Exactly solvable pieces for the spin-3/2 Heisenberg model on a modulated face-centred cubic lattice, J = (1, 2/3)

Spins 3/2 sit on an infinite face-centred cubic lattice with a periodic pattern of couplings. Its 3D cell has four sites (A1 to A4), and A2(0,1,0) is A2 shifted by (0,1,0) cells. Each cell's 24 bonds form two symmetry classes:
class 1, J₁ = 1: A1–A2, A1–A2(0,1,0), A1–A3, A1–A3(1,0,0), A1–A4(1,0,0), A1–A4(1,0,−1), A2–A3, A2–A3(0,0,1), A2–A4(0,−1,0), A2–A4(1,−1,0), A3–A4(0,0,−1), A3–A4(0,−1,−1) (making a connected net)
class 2, J₂ = 2/3: A1–A2(0,0,−1), A1–A2(0,1,−1), A1–A3(0,1,0), A1–A3(1,1,0), A1–A4, A1–A4(0,0,−1), A2–A3(1,0,0), A2–A3(1,0,1), A2–A4, A2–A4(1,0,0), A3–A4, A3–A4(0,−1,0) (making a connected net)
H = Σ J Sᵢ·Sⱼ counts each bond once, with ħ = 1. Bound the ground-state energy per site, e.

Decimal bounds are rounded outwards (lower ones down, upper ones up). Gaps and percentages come from the printed numbers.

Let cₖ be the mean of ⟨S·S⟩ over class k. The classes have 3 and 3 bonds per site, so e = 3c₁ + 2c₂. An operator inequality on a small piece, averaged over its symmetry copies, constrains c₁ and c₂ in any state. Minimizing e under such constraints gives a lower bound. A piece's sites are numbered as listed, and a sum of spins shares its letter with its quantum number.

Single bonds allow −15/4 ≤ c₁, c₂ ≤ 9/4, so e ≥ −75/4, with the optimum c = (−15/4, −15/4).

Stars.
(a) On the six-arm star {A1, A2, A3, A2(0,1,0), A3(1,0,0), A4(1,0,0), A4(1,0,−1)}, K = S₂+…+S₇ and T = S₁+K give S₁·K = (1/2)T(T+1) − (1/2)K(K+1) − 15/8, with minimum −15 at (K, T) = (9, 15/2) (next −27/2 at (8, 13/2), then −12 at (7, 11/2)). Its six bonds of class 1 give 6c₁ ≥ −15, which the last optimum's −45/2 violates.
(b) On the twelve-arm star {A1, A2, A3, A4, A2(0,1,0), A2(0,0,−1), A3(1,0,0), A3(0,1,0), A4(1,0,0), A4(0,0,−1), A2(0,1,−1), A3(1,1,0), A4(1,0,−1)}, K = S₂+…+S₁₃ and T = S₁+K give S₁·K = (1/2)T(T+1) − (1/2)K(K+1) − 15/8, with minimum −57/2 at (K, T) = (18, 33/2) (next −27 at (17, 31/2), then −51/2 at (16, 29/2)). Its six class-1 and six class-2 bonds give 6c₁ + 6c₂ ≥ −57/2, which the last optimum's −45 violates.
By (a) and (b), e = (1/6)(6c₁) + (1/3)(6c₁ + 6c₂) ≥ −5/2 − 19/2 = −12, now at c = (−5/2, −9/4).

Simplices.
(c) On the triangle {A1, A2, A3}, T = S₁+S₂+S₃ gives S₁·S₂ + S₁·S₃ + S₂·S₃ = (1/2)T(T+1) − 45/8, with minimum −21/4 at T = 1/2 (next −15/4 at 3/2, then −5/4 at 5/2). Its three bonds of class 1 give 3c₁ ≥ −21/4, which the last optimum's −15/2 violates.
(d) On the tetrahedron {A1, A3, A2(0,0,−1), A4(0,0,−1)}, T = S₁+S₂+S₃+S₄ gives S₁·S₂ + S₁·S₃ + S₁·S₄ + S₂·S₃ + S₂·S₄ + S₃·S₄ = (1/2)T(T+1) − 15/2, with minimum −15/2 at T = 0 (next −13/2 at 1, then −9/2 at 2). Its bonds 1–2, 2–3, 2–4 (class 1) and 1–3, 1–4, 3–4 (class 2) give 3c₁ + 3c₂ ≥ −15/2, which the last optimum's −57/4 violates.
By (c) and (d), e = (1/3)(3c₁) + (2/3)(3c₁ + 3c₂) ≥ −7/4 − 5 = −27/4, now at c = (−7/4, −3/4).

Complete multipartite pieces gain nothing, as c = (−7/4, −3/4) still satisfies all 7 inequalities kept for these pieces, which aren't listed here.

Pieces with weighted inner bonds.
(e) On the 6-site piece {A1, A4, A2, A3, A2(0,1,0), A3(0,1,0)}, K = S₁+S₂, L = S₃+S₄, M = S₅+S₆, N = L+M and T = K+N give 2K·N + 2S₅·S₆ + 2S₃·S₄ + 3S₁·S₂ = T(T+1) − N(N+1) + M(M+1) + L(L+1) + (1/2)K(K+1) − 105/4, with minimum −105/4 at (K, L, M, N, T) = (0, 0, 0, 0, 0), (3, 2, 2, 4, 1), (3, 2, 3, 5, 2) and (3, 3, 3, 6, 3) (next −101/4), up to swapping like groups of sites. Its six class-1 and five class-2 bonds, counted with their weights, give 12c₁ + 11c₂ ≥ −105/4, which the last optimum's −117/4 violates.
(f) On the three-triangle windmill {A1, A2, A3, A2(0,1,0), A4(1,0,0), A3(1,0,0), A4(1,0,−1)}, K = S₂+S₃, L = S₄+S₅, M = S₆+S₇, N = K+L+M and T = S₁+N give 4S₁·N + 3S₆·S₇ + 3S₄·S₅ + 3S₂·S₃ = 2T(T+1) − 2N(N+1) + (3/2)M(M+1) + (3/2)L(L+1) + (3/2)K(K+1) − 165/4, with minimum −195/4 at (K, L, M, N, T) = (1, 1, 1, 3, 3/2), (1, 1, 2, 4, 5/2), (1, 2, 2, 5, 7/2) and (2, 2, 2, 6, 9/2) (next −183/4), up to swapping like groups of sites. Its nine bonds of class 1, counted with their weights, give 33c₁ ≥ −195/4, which the last optimum's −231/4 violates.
By (e) and (f), e = (2/11)(12c₁ + 11c₂) + (3/121)(33c₁) ≥ −105/22 − 585/484 = −2895/484, now at c = (−65/44, −375/484).

Trial states give upper bounds.
Point the spins in a plane, with A1 at 0°, A2 at 60°, A3 at 210°, A4 at 210°, and turn them by 0°, 0° and 60° per cell along the three axes. Then c₁ = (3/4)cos 60° + (3/2)cos 150° and c₂ = (3/4)cos 0° + (3/2)cos 150°, so e ≤ −3.8701.
Put A3 and A4 down and A1 and A2 up in every cell. Then 8 of 12 and 8 of 12 bonds are antiparallel, so c = (−3/4, −3/4) and e ≤ −15/4 = −3.75.
On each antiparallel bond, with i up and j down, now apply exp(−2iθ SˣᵢSʸⱼ), and write s = sin θ, u = cos θ. These gates commute, and a partner of spin S shortens a site's mean spin by u^(2S). Summing 2S over a site's partners gives m = 24. With g = uᵐ⁻¹, a gated bond's ⟨S·S⟩ is multiplied by gᵢgⱼ + s(gᵢ + gⱼ), and any other's by u^(2S) for each partner that its ends don't share:
  c₁ = (3/4)u²⁴ − (3/2)u⁴⁶ − 3su²³
  c₂ = (3/4)u²⁴ − (3/2)u⁴⁶ − 3su²³
At s = 0.06, c ≈ (−0.83505, −0.83505) and e ≤ −4.1752.

Each row keeps the pieces above it, except in the last column. Gaps run from the exact fractions above to the −4.1752 of the gated state, relative to its magnitude.
pieces added | inequalities kept for these pieces (the strongest for each left side) | e ≥ | gap | e ≥ from these and single bonds
single bonds | 4 | −18.7500 | 349% | −18.7500
stars | 7 | −12.0000 | 187% | −12.0000
simplices | 5 | −6.7500 | 62% | −6.7500
complete multipartite pieces | 7 | −6.7500 | 62% | −8.4375
pieces with weighted inner bonds | 385 | −5.9815 | 43% | −5.9815
The last column also rests on:
  5c₁ + 3c₂ ≥ −27/2, from equal weights on the square pyramid {A3(1,0,0), A1, A1(1,0,0), A4(1,0,0), A4(1,0,−1)}
  3c₁ + 5c₂ ≥ −27/2, from equal weights on the square pyramid {A3(1,1,0), A1, A1(1,0,0), A4(1,0,0), A4(1,0,−1)}
  for complete multipartite pieces, e = (9/16)(5c₁ + 3c₂) + (1/16)(3c₁ + 5c₂) ≥ −243/32 − 27/32 = −135/16
Of the inequalities kept in all rows together, 396 aren't printed above, as no bound in the table needs them.

So −5.9815 ≤ e ≤ −4.1752. The gated state leaves slack 7.0439 in (e) and 21.1934 in (f). Multiplied by 2/11 and 3/121, that is 71% and 29% of the gap of 1.8063. With e ≤ −4.1752, single bonds and the lettered inequalities force −1.478 ≤ c₁ ≤ 0.731; −3.184 ≤ c₂ ≤ 0.129.

Varying J₂ alone also uses:
  11c₁ + 12c₂ ≥ −105/4, from weights 3 (1–2) and 2 (1–3, 1–4, 1–5, 1–6, 2–3, 2–4, 2–5, 2–6, 3–4, 5–6) on the 6-site piece {A1, A2, A3, A4, A3(1,0,0), A4(1,0,0)}
  33c₂ ≥ −195/4, from weights 4 (1–2, 1–3, 1–4, 1–5, 1–6, 1–7) and 3 (2–3, 4–5, 6–7) on the three-triangle windmill {A1, A4, A3(0,1,0), A2(0,0,−1), A4(0,0,−1), A2(0,1,−1), A3(1,1,0)}
The bound is then a broken line:
J₂ | optimal c | e ≥
0 to 11/12 | (−65/44, −375/484) | −195/44 − (1125/484)J₂
11/12 to 12/11 | (−105/92, −105/92) | −315/92 − (315/92)J₂
12/11 to 2 | (−375/484, −65/44) | −1125/484 − (195/44)J₂